Certifying the spin gap of an acyclic C₉H₁₁ non-Kekulé triradical in the Pariser–Parr–Pople model

The molecule is C₉H₁₁, with the SMILES [CH2]C(=C)C(C=C)=C([CH2])[CH2]. Its nine carbons, numbered in that order, have one π orbital each, and the eight bonds are 1–2–3, 4–5–6, 7–8, 2–4, 4–7 and 7–9. The Hamiltonian is H = −t Σ hᵢⱼ + U Σ nᵢ↑nᵢ↓ + Σ Vᵢⱼ(nᵢ − 1)(nⱼ − 1), where hᵢⱼ = Σσ (c†ᵢσ cⱼσ + h.c.) hops along a bond. Here t = 2.4 eV and U = 11.13 eV. The geometry is idealized as flat, with bonds of 1.4 Å and 120° angles; 1–2–4–5, 7–4–5–6 and 2–4–7–8 are trans. The last sum has each pair of atoms once. At r Å apart, Vᵢⱼ is the Mataga–Nishimoto form U/(1 + Ur/14.4) rounded to 0.01 eV, which at the shortest distances gives 5.35 eV at 1.40 Å, 3.87 eV at 2.425 Å and 3.52 eV at 2.80 Å.

For nine π electrons in this finite lattice model, E(S) is the lowest energy with total spin S. Which spin lies lowest, and by how much?

Bounds are rounded outwards (lower ones down, upper ones up). Gaps and ratios come from the rounded numbers.

The Hückel levels are ±5.221, ±3.394, ±2.702 and 0 (three times) eV, so nine free electrons leave an open shell, with three in the three orbitals at 0 eV. That level is spanned by |1⟩ − |3⟩, |1⟩ − |4⟩ + |6⟩ + |8⟩ and |1⟩ − |4⟩ + |6⟩ + |9⟩. Atoms 1, 3, 4, 6, 8 and 9 form one sublattice, against three in the other, so Ovchinnikov's rule suggests S = 3/2. The table has the first four of the five possible spins.

S | multiplets | free electrons | E(S) ≤ (numerical eigenvector)
1/2 | 8,820 | −22.63 | −13.559
3/2 | 5,760 | −22.63 | −13.788
5/2 | 1,215 | −17.23 | −10.473
7/2 | 80 | −10.44 | −6.269

The trial states suggest Δ = E(1/2) − E(3/2) ≈ 0.229 eV, but a positive lower bound on Δ needs a lower bound on E(1/2) above −13.788 eV. We minimize ⟨H⟩ over moments for which ⟨A†B⟩ is a positive semidefinite matrix, and verify the dual solution in interval arithmetic. The sector enters as ⟨A†Z⟩ = 0 for Z = Σnᵢ − 9 and the total Sᶻ − S and S⁺, which annihilate a multiplet's top state. Moments are averaged over particle–hole conjugation. Rung 0 draws A and B from 1, cᵢσ, nᵢ, nᵢ↑nᵢ↓, cᵢ↑cᵢ↓ and the spins Sᵢ, and each later rung adds a family, all together with adjoints, spin-rotated images and i ↔ j.

rung | added | moments | seconds | E(1/2) ≥ | E(3/2) ≥ | Δ ≥ | Δ ≤
0 | – | 306 and 306 | 0.3 | −22.635 | −22.635 | −8.847 | 9.076
1 | nᵢ↓cᵢ↑ on the 9 atoms | 414 and 414 | 0.4 | −16.344 | −15.314 | −2.556 | 1.755
2 | c†c and cc on all 36 pairs (the D, Q and G conditions) | 2808 and 2808 | 47 | −14.078 | −13.914 | −0.290 | 0.355
3 | Sᶻᵢcⱼ↑ + S⁻ᵢcⱼ↓ on the 8 bonds | 3022 and 3022 | 50 | −13.953 | −13.892 | −0.165 | 0.333
4 | nᵢcⱼ↑ on the 8 bonds | 3400 and 3400 | 66 | −13.925 | −13.874 | −0.137 | 0.315
5 | c†ⱼ↓cᵢ↑cᵢ↓ on the 8 bonds | 3922 and 3922 | 84 | −13.891 | −13.862 | −0.103 | 0.303

No rung proves Δ > 0: the last leaves 0.332 eV between the bounds on E(1/2), which is 1.4 times the expected gap. The differences of each rung's two lower bounds, −1.030, −0.164, −0.061, −0.051 and −0.029 eV from rung 1 on, are only estimates, and rungs 1, 2, 3, 4 and 5 have the sign opposite to the trial states'.

Fixing Sᶻ = 1/2 alone could never prove this order, since the quartet has such a component too. At rung 1 the bound with no condition on the spin is −16.439 eV, against −16.344 eV for S = 1/2.

Some uncertified moments at rung 5, beside the trial states', are:

moment | S = 1/2, optimum | S = 1/2, trial | S = 3/2, optimum | S = 3/2, trial
⟨Sᶻ₁⟩ | 0.091 | 0.055 | 0.344 | 0.347
⟨Sᶻ₂⟩ | −0.046 | −0.044 | −0.113 | −0.118
⟨Sᶻ₃⟩ | 0.091 | 0.055 | 0.343 | 0.346
⟨Sᶻ₄⟩ | 0.145 | 0.233 | 0.228 | 0.240
⟨Sᶻ₅⟩ | −0.055 | −0.087 | −0.084 | −0.094
⟨Sᶻ₆⟩ | 0.138 | 0.231 | 0.208 | 0.206
⟨Sᶻ₇⟩ | −0.047 | −0.044 | −0.114 | −0.119
⟨Sᶻ₈⟩ | 0.090 | 0.050 | 0.344 | 0.346
⟨h₁₂⟩ | 1.098 | 1.126 | 1.106 | 1.111
⟨h₂₃⟩ | 1.100 | 1.130 | 1.109 | 1.114
⟨h₂₄⟩ | 0.820 | 0.729 | 0.819 | 0.806
⟨h₄₅⟩ | 0.989 | 1.005 | 0.938 | 0.923
⟨h₄₇⟩ | 0.813 | 0.720 | 0.813 | 0.800
⟨h₅₆⟩ | 1.371 | 1.380 | 1.420 | 1.447
⟨h₇₈⟩ | 1.100 | 1.130 | 1.107 | 1.114
⟨h₇₉⟩ | 1.103 | 1.131 | 1.110 | 1.115
electrons per orbital at −3.394 | 1.866 | 1.858 | 1.873 | 1.873
electrons per orbital at −2.702 | 1.838 | 1.848 | 1.841 | 1.847
electrons per orbital at 0.000 | 1.000 | 1.000 | 1.000 | 1.000
electrons per orbital at 2.702 | 0.162 | 0.152 | 0.159 | 0.153
electrons per orbital at 3.394 | 0.134 | 0.142 | 0.127 | 0.127

For the plain Hubbard model on the same graph, in units of t, the first rungs give these lower bounds on Δ.

model | E(3/2) ≤ | E(1/2) ≤ | difference | rung 1 | rung 2
Hubbard, U = 1t | −7.729 | −7.671 | 0.058 | −0.313 | 0.012
Hubbard, U = 2t | −6.337 | −6.252 | 0.085 | −0.554 | −0.075
Hubbard, U = 4t | −4.390 | −4.297 | 0.093 | −0.810 | −0.255